The π population of N8 in 2-nitrophenol from density matrices under an energy cap

2-Nitrophenol, C₆H₅NO₃, has the SMILES Oc1ccccc1[N+](=O)[O-], whose order numbers its heavy atoms. It is held planar, with these (y, z) in Å: O1 (2.25, 0.74), C2 (1.08, 0.10), C3 (1.09, −1.31), C4 (−0.09, −2.03), C5 (−1.34, −1.38), C6 (−1.38, 0), C7 (−0.19, 0.74), N8 (−0.28, 2.19), O9 (0.78, 2.85), O10 (−1.39, 2.71), H on O1 (2.05, 1.70). The other hydrogens lie on the outer bisectors, with C–H = 1.09 Å. Ĥ is the Coulomb Hamiltonian of 8 of its 12 valence π electrons (64 electrons in all are frozen) in 8 orbitals: π₃² π₄² π₅² π₆² of Hartree–Fock (RHF) in 6-31G, and the 4 virtual π combinations closest to the STO-3G space. Its rounded integrals define a finite-basis problem, not the continuum one. Energies are in mEh, with totals counted from E(RHF) = −508.797 Eh. The Fock levels are π₃ −517 (23% on O1), π₄ −469 (52% on O9), π₅ −392 (30% on C7), π₆ −350 (30% on C5), π₇ 66 (32% on N8), π₈ 198 (28% on C2), π₉ 207 (28% on C4) and π₁₀ 413 (18% each on C4 and C5). Percentages are uncertified weights of orbitals on atoms and, below, of vectors in excitations i → a of the RHF determinant (only the largest are listed).

ψ is the lowest of 1764 ¹A′ states (in Cs), and A is the π population of N8, the number of electrons in its atomic orbital. Operators are projected on these states. Atomic orbitals are the valence STO-3G functions, projected on all valence π orbitals, inactive ones included, and Löwdin-orthogonalized. Enclose ⟨A⟩ in ψ by semidefinite programs over the 1108 elements of the one- and two-electron density matrices, given the electron number N, the spin S and an upper bound U on the energy. Bounds are rounded outwards. Widths are taken from the printed bounds; other table entries, intermediate steps and diagnostics use unrounded values.

The one-electron matrix of A has the rounded eigenvalues 0 (×7), 0.4704, and the frozen electrons add 1.0592. Filling the unrounded ones from either end with 4 pairs gives A₋ = 1.059 ≤ A ≤ A₊ = 2. Shell by shell, RHF gives 1.059178 (frozen electrons) + 2×0.000951 (π₃) + 2×0.001295 (π₄) + 2×0.000345 (π₅) + 2×0.001210 (π₆) ≈ 1.06678. Every state has ⟨O†O⟩ ≥ 0 for O ~ aa (D), a†a† (Q) and a†a (G), and ⟨O†O + OO†⟩ ≥ 0 for aaa (T1). For O ~ a†a that keep its spin and spatial symmetry, the eigenstate ψ also obeys 28 Brillouin equations ⟨[Ĥ, O]⟩ = 0 (B) and, being the lowest, stability, ⟨[O†, [Ĥ, O]]⟩ ≥ 0 (St). So ⟨A⟩ lies between the extremes of A over all density matrices that pass these tests and have ⟨Ĥ⟩ ≤ U; no gap is needed. With U = −89.33, from full CI, verified dual solutions give these intervals, whose widths are in units of 0.0409, the distance from RHF's 1.0668 to the uncertified true 1.1077:
conditions | largest block | seconds | energy ≥ | ⟨A⟩ | width
D and occupations ≤ 2 | 36 | 1.1 | −1982 | [1.059, A₊] | 23
DQ | 36 | 1.8 | −683 | [1.059, 1.830] | 19
DQG | 64 | 3.5 | −102 | [1.069, 1.182] | 2.8
DQG + B | 64 | 3.5 | −102 | [1.072, 1.179] | 2.6
DQG + T1 | 168 | 10 | −92.6 | [1.085, 1.142] | 1.4
DQG + T1 + B | 168 | 10 | −92.6 | [1.086, 1.140] | 1.3

B removes 5.3% of the DQG width. It cannot raise the energy bound, since the relaxed set is closed under orbital rotations. T1 takes the distance from that bound to U from 12.67 to 3.27, for which a square-root law predicts a width of 0.113×√(3.27/12.67) ≈ 0.057; it is 0.057. Keeping occupations between 0 and 2, DQG + B gives [1.067, 1.231] without D, [1.070, 1.240] without Q and [1.059, 1.820] without G.

On states of this N and S, with the squares O†O sorted by O's spin, the DQG certificates read, with rounded multipliers, A − 1.069 ⪰ 0.000982(U − Ĥ) + squares, whose mean in ψ includes 35% from singlet G, 28% from singlet D and 20% from triplet G; and 1.182 − A ⪰ 0.00348(U − Ĥ) + squares, whose mean in ψ includes 32% from singlet G, 24% from singlet Q and 20% from singlet D. DQG's extreme one-electron density matrices (uncertified) differ most in:
element | of A | at the minimum | in ψ | at the maximum
π₇ | 0.3226 | 0.046 | 0.106 | 0.240
π₄ | 0.0013 | 1.978 | 1.908 | 1.785
π₃–π₇ | 0.0175 | −0.036 | 0.033 | 0.090
π₆–π₇ | 0.0198 | −0.067 | −0.036 | 0.009
The minimum has |⟨[Ĥ, O]⟩| = 40 for the rotation of π₄ into π₇, and a violated doublet T1 condition, led by a(π₆) a(π₆) a(π₁₀). The maximum has |⟨[Ĥ, O]⟩| = 38 for the rotation of π₃ into π₇, and a violated doublet T1 condition, led by a(π₅) a(π₅) a(π₉).

Looser caps give these intervals, beside the extremes over genuine states under the same cap:
cap U | all ¹A′ states (uncertified) | DQG | DQG + B | DQG + B + St
none | – | [1.059, A₊] | [1.059, A₊] | [1.059, 1.813]
0 (RHF) | [1.059, 1.354] | [1.059, 1.394] | [1.062, 1.383] | [1.062, 1.383]
−81.4 (CISD) | [1.074, 1.160] | [1.063, 1.208] | [1.067, 1.203] | [1.067, 1.203]
−89.33 (full CI) | [1.1065, 1.1089] | [1.069, 1.182] | [1.072, 1.179] | [1.072, 1.179]

With no cap, B and St leave 80% of DQG's interval, and B alone 100%. The RHF value, 1.0668, is first excluded by DQG, and DQG + T1 + B proves that correlation in this space raises ⟨A⟩ by 0.019 to 0.074.